Do 6fσ and 6hσ cross in OLi¹⁰⁺?

An electron in ℝ³ has H = −½Δ − 8/r_A − 3/r_B in atomic units, with A and B fixed R apart. In ξ = (r_A+r_B)/R and η = (r_B−r_A)/R, the level 6fσ has axial angular momentum m = 0, 2 nodes in ξ and 3 nodes in η, and 6hσ has m = 0, no node in ξ and 5 nodes in η (the names are those of the united atom). Are their energies E(R) ever equal?

Bounds are rounded outwards (lower ones down, upper ones up). The column "apart by at least" and the percentage come from the printed bounds.

6fσ starts from charge 11's 6f as −121/72 − 0.08536R². 3sσ, 4pσ, 5dσ and 6fσ never cross, so at large R they end at −32/9 (n = 3 on A), −2 (n = 4 on A), −32/25 (n = 5 on A) and −8/9 (n = 6 on A), 6fσ with parabolic numbers n₁ = 2, n₂ = 3. There it is about −8/9 − 3/R − 27/(8R²).
6hσ starts from charge 11's 6h as −121/72 − 0.02089R². The levels 1sσ, 2pσ, … differ only in η nodes and never cross. At large R the first 5 go to A's n = 1 to 4 and B's n = 1, so 6hσ ends at −32/25 on A, with n = 5 and parabolic numbers n₁ = 0, n₂ = 4. There it is about −32/25 − 3/R − 45/(4R²).
These series put 6fσ lower at small R and 6hσ lower at large R.

With E = −2p²/R², 2r_Ar_B(H−E) is the sum of X = −∂(ξ²−1)∂ + p²(ξ²−1) − 11Rξ on ξ > 1 and Y = −∂(1−η²)∂ + p²(1−η²) − 5Rη on |η| < 1. 6fσ pairs X's third eigenvalue α with Y's fourth β, and 6hσ the lowest with the sixth. As α + β grows with p and vanishes at the level, a level is above a trial energy exactly when its α + β > 0 there. On Laguerre and Legendre series, X and Y are diagonal plus a sum of squares. Dropping the squares beyond a cut gives exact floors under α and β, and zeroing the coefficients beyond it gives ceilings.
At R = 2 and p = 1.95, 6fσ has α ≤ −15.8 and β ≤ 15.0, so α + β ≤ −0.8; 6hσ has α ≥ −31 and β ≥ 32, so α + β ≥ 1. So 6fσ < −2(1.95/2)² < 6hσ.
At R = 3.5 and p = 3.5, 6fσ has α ≥ −18 and β ≥ 21, so α + β ≥ 3; 6hσ has α ≤ −38.7 and β ≤ 37.4, so α + β ≤ −1.3. So 6hσ < −2(3.5/3.5)² < 6fσ.
Hence they cross between 2 and 3.5. At 3.5, cuts at N Laguerre and L Legendre terms give:
N | L | 6hσ | 6fσ | apart by at least | time
4 | 7 | [−2.39, −1.98] | [−1.86, −1.78] | 0.12 | 6 ms
4 | 9 | [−2.195, −2.142] | [−1.832, −1.794] | 0.31 | 6 ms
5 | 11 | [−2.149, −2.147] | [−1.814, −1.812] | 0.333 | 6 ms

Bisecting [2, 3.5], with cuts that enclose each level to 1/30 of their difference before rounding:
R | 6fσ | 6hσ | lower | N, L (each the larger of the two levels')
3 | [−1.885, −1.883] | [−1.977, −1.974] | 6hσ | 5, 10
2.5 | [−1.946, −1.943] | [−1.854, −1.853] | 6fσ | 5, 10
2.8 | [−1.9099, −1.9096] | [−1.9192, −1.9191] | 6hσ | 6, 11
2.6 | [−1.935, −1.933] | [−1.874, −1.873] | 6fσ | 5, 10
2.7 | [−1.923, −1.921] | [−1.896, −1.894] | 6fσ | 5, 10
2.75 | [−1.9160, −1.9158] | [−1.9068, −1.9067] | 6fσ | 6, 11
2.78 | [−1.9122, −1.9121] | [−1.9142, −1.9140] | 6hσ | 6, 11
2.76 | [−1.9148, −1.9146] | [−1.9093, −1.9091] | 6fσ | 6, 11
2.77 | [−1.9134, −1.9133] | [−1.9117, −1.9116] | 6fσ | 6, 11
2.775 | [−1.912772, −1.912770] | [−1.912857, −1.912855] | 6hσ | 6, 12
A crossing lies in [2.77, 2.775], a range of 0.18%. The product RE falls as R grows, by the virial theorem, so the energy there is between 2.775×(−1.9128)/2.77 ≥ −1.9163 and 2.77×(−1.9133)/2.775 ≤ −1.9098, using long cuts for 6fσ's floor at 2.775 and its ceiling at 2.77.

There, uncertified, 6fσ has kinetic energy 1.57, ⟨ξ⟩ = 1.94 and ⟨η⟩ = −0.33 in its eigenfunctions of X and Y, and 6hσ has 2.60, 1.83 and −0.11, so the slopes differ by 1.03/2.77 ≈ 0.37. Both have m = 0, yet the non-crossing rule fails, because α is a further conserved quantity: about −17.6 for 6fσ and −34.5 for 6hσ.

Since RE falls, on a stretch [x, y] the difference 6fσ − 6hσ is at least (y × 6fσ's floor at y − x × 6hσ's ceiling at x)/y:
on [5.7, 8], (5.7×2.53 − 8×1.3)/8 ≥ 0.502;
on [4, 5.7], (4×2.3 − 5.7×1.6)/5.7 ≥ 0.0140;
on [3.5, 4], (3.5×2.14 − 4×1.74)/4 ≥ 0.132.
That excludes a crossing from 3.5 to 8.